Alignment of ⁷⁹Br₂ in 6 GW/cm²

Treat ⁷⁹Br₂ as a rigid linear rotor with B = 2.4 GHz. A nonresonant laser of 6 GW/cm², polarized linearly, acts on its polarizability anisotropy of 3.9 Å³ (B3LYP/def2-TZVPPD). The coupling is 0.3163 GHz per Å³·GW/cm². In units of B, rounded, with constants dropped and nuclear spin ignored,

H = J² − 3.08 cos²θ,

where θ is the angle between axis and field. The angular momentum J has projection M = 1 on the field. Bound the lowest energy E in this sector, and its ⟨cos²θ⟩. All claims are about this model, not about experiment.

Bounds, including derived ones and the tabulated min U and max U, are rounded outwards (lower ones down, upper ones up). Slacks come from the printed numbers.

Put c = cos θ and write the state's θ dependence as (1 − c²)^(1/2)f(c). Then H takes f to −(1 − c²)f″ + 4cf′ + (2 − 3.08c²)f. Dropping the derivatives gives E ≥ −1.08, from c = −1. The field-free state f = 1 has ⟨c⟩ = 0 and ⟨c²⟩ = 0.2, so E ≤ 1.38400.

For f = exp(∫W dc) the local energy is

U = 2 − 3.08c² + 4cW − (1 − c²)(W′ + W²),

and Barta's inequalities put E between its least and greatest values on [−1, 1]. The least is concave in W, so finding a good polynomial W is a convex problem.

W = 0.66c gives U = 1.34 − 0.2156c² + 0.4356c⁴, with minima 1.3133 at c = ±0.5.

W = 0.6628c − 0.059c³ gives U ≈ 1.3372 − 0.028304c² + 0.104514c⁴ − 0.081691c⁶ + 0.003481c⁸, with minima 1.33501 at c = ±0.41 and 1.33520 at c = ±1.

W = 0.6631034c − 0.067615c³ + 0.00917c⁵ gives U ≈ 1.3368966 − 0.00134412c² + 0.01022259c⁴ − 0.02387458c⁶ + 0.01797316c⁸ − 0.00132415c¹⁰ + 8.409×10⁻⁵ c¹², with minima 1.3368421 at c = ±0.31 and 1.3368421 at c = ±0.79.

In the table, Ritz's upper bound uses a polynomial f of one degree more than W. Degree 25 gives E ≤ 1.33689133, which is 0.0471 below the field-free state's energy. Slack is the distance from min U up to that bound, relative to 0.0471. The moments are those of the dual optimum, an uncertified distribution on the lowest points of U.

degree of W | min U | slack | max U | Ritz | ⟨c²⟩ | time
1 | 1.313 | 51% | 1.56 | 1.33700 | 0.249 | 40 ms
3 | 1.3350 | 4.0% | 1.3415 | 1.33689137 | 0.234 | 60 ms
5 | 1.336842 | 0.10% | 1.3387 | 1.33689133 | 0.232 | 100 ms
7 | 1.3368879 | 0.0073% | 1.336918 | 1.33689133 | 0.232 | 200 ms

The state of degree 25 has ⟨c²⟩ = 0.232. Altogether 1.3368879 ≤ E ≤ 1.33689133, or about 3.209 GHz for ⁷⁹Br₂. Ritz's bound is at least as close as Barta's in every row.

E is concave in the coupling x = 3.08 of cos²θ, with slope −⟨cos²θ⟩. Lower bounds on either side (each from its own W), with the Ritz bound at x (rounded up), therefore enclose the slope. W of degree 1 gives E ≥ 1.553 at x = 2.08 and E ≥ 1.053 at 4.08, so (1.553 − 1.337)/1 ≤ ⟨cos²θ⟩ ≤ (1.337 − 1.053)/1, or 0.216 ≤ ⟨cos²θ⟩ ≤ 0.284. W of degree 3 gives E ≥ 1.4045 at x = 2.78 and E ≥ 1.2642 at 3.38, so (1.4045 − 1.3369)/0.3 ≤ ⟨cos²θ⟩ ≤ (1.3369 − 1.2642)/0.3, or 0.225 ≤ ⟨cos²θ⟩ ≤ 0.243. W of degree 7 gives E ≥ 1.343838 at x = 3.05 and E ≥ 1.329926 at 3.11, so (1.343838 − 1.336892)/0.03 ≤ ⟨cos²θ⟩ ≤ (1.336892 − 1.329926)/0.03, or 0.23153 ≤ ⟨cos²θ⟩ ≤ 0.23220.

Gaps and ratios use the printed bounds unless stated. Intermediate decimals and uncertified values are each rounded from full precision. The final lower bound is the table's at degree 7.